Lowest level of a decomino with repulsive walls

· A B C
D E F ·
G H I J

In the union of these 10 unit squares, a particle has the energy ∫|∇ψ|² + ∮αψ², so that ∂ψ/∂n + αψ = 0 on the boundary. Here α = 1 on every wall. Bound the lowest eigenvalue λ, in the continuum. How does λ respond to a change of one wall?

Bounds are rounded outwards (lower ones down, upper ones up). Gaps come from the printed bounds.

A constant ψ gives λ ≤ (1×16)/10 = 8/5. Along a straight run of squares, the energy per unit probability is at least the lowest level of an interval with the same length and end coefficients.

direction | runs | length | α at the ends | level ≥
along x | ABC, DEF | 3 | 1, 1 | 0.4340
along x | GHIJ | 4 | 1, 1 | 0.2899
along y | AEH, BFI | 3 | 1, 1 | 0.4340
along y | C, J | 1 | 1, 1 | 1.7070
along y | DG | 2 | 1, 1 | 0.7401

No square's two runs are cheaper than H's, so slicing gives λ ≥ 0.7239.

From above, try a piecewise bilinear ψ with these corner values:

 ·  7 10  8  4
 7 14 19 11  3
11 19 20 11  3
 7 12 12  8  4

Summed over A to J, ∫|∇ψ|² = (484 + 402 + 238 + 460 + 124 + 436 + 444 + 340 + 460 + 238)/6 = 1813/3 and ∫ψ² = (5866 + 5376 + 1636 + 6082 + 11722 + 8590 + 5622 + 9100 + 6076 + 1636)/36 = 30853/18. The integral of ψ² is 3643/3 where α = 1. So λ ≤ 32736/30853 ≤ 1.062.

Hersch's method gives each shared edge its own number p, and adds p∫ψ² over that edge to the energy on one side and −p∫ψ² on the other, which changes nothing in total. Each square then separates into intervals with these Robin coefficients at their ends (α at walls), and λ is at least the lowest square's level. The table gives each interval's two coefficients and its ground state, with rounded constants and coordinates measured within the square, and adds up the exact levels, each rounded down.

square | x ends: ground state | y ends: ground state | level ≥
A | (1, 0.067): cos(0.908x − 0.83) | (−0.403, 1): sin(0.402(1−y) + 0.38) | 0.8236 + 0.1615 = 0.9851
B | (−0.067, 0.875): cos(0.765x + 0.087) | (−0.248, 1): sin(0.633(1−y) + 0.56) | 0.5852 + 0.4007 = 0.9859
C | (−0.875, 1): sinh(0.849(1−x) + 1.3) | (1, 1): cos(1.31y − 0.65) | −0.7213 + 1.7070 = 0.9857
D | (1, −0.416): sin(0.375x + 0.36) | (0.085, 1): cos(0.919y − 0.092) | 0.1404 + 0.8454 = 0.9858
E | (0.416, 0.113): cos(0.698x − 0.54) | (0.133, 0.403): cos(0.705y − 0.19) | 0.4871 + 0.4975 = 0.9846
F | (−0.113, 1): cos(0.769x + 0.15) | (0.161, 0.248): cos(0.628y − 0.25) | 0.5917 + 0.3937 = 0.9854
G | (1, −0.278): sin(0.597x + 0.54) | (1, −0.085): cos(0.793y − 0.90) | 0.3561 + 0.6294 = 0.9855
H | (0.278, 0.161): cos(0.648x − 0.41) | (1, −0.133): cos(0.751y − 0.93) | 0.4204 + 0.5644 = 0.9848
I | (−0.161, 0.875): cos(0.678x + 0.23) | (1, −0.161): cos(0.725y − 0.94) | 0.4601 + 0.5255 = 0.9856
J | (−0.875, 1): sinh(0.849(1−x) + 1.3) | (1, 1): cos(1.31y − 0.65) | −0.7213 + 1.7070 = 0.9857

Hence λ ≥ 0.9846, set by E. Subdividing tightens this. Each row below uses the optimal p on its grid for the lower bound, and Rayleigh–Ritz with piecewise biquadratic functions for the upper one. Graded parts grow as 1:3:5:… from both ends.

parts per side | numbers p | functions | lower | upper | gap/upper | time
1 | 12 | 57 | 0.9853 | 0.9942 | 0.90% | 6 ms
2 equal | 64 | 193 | 0.9896 | 0.9932 | 0.36% | 10 ms
4 graded | 288 | 705 | 0.9917 | 0.9928 | 0.11% | 20 ms
8 graded | 1216 | 2689 | 0.99240 | 0.99269 | 0.029% | 80 ms
16 graded | 4992 | 10497 | 0.992600 | 0.992671 | 0.0072% | 0.3 s

With a single wall changed, the same two methods give these enclosures of λ, for seven of the ten walls.

wall | α | lower | upper
right of J | 1 → 0 | 0.9741 | 0.9743
top of J | 1 → 0 | 0.9530 | 0.9532
bottom of GHIJ | 1 → 0 | 0.6202 | 0.6204
top of ABC | 1 → 0 | 0.7479 | 0.7481
left of DG | 1 → 0 | 0.8102 | 0.8105
right of F | 1 → 0 | 0.8816 | 0.8821
right of C | 1 → 0 | 0.9763 | 0.9766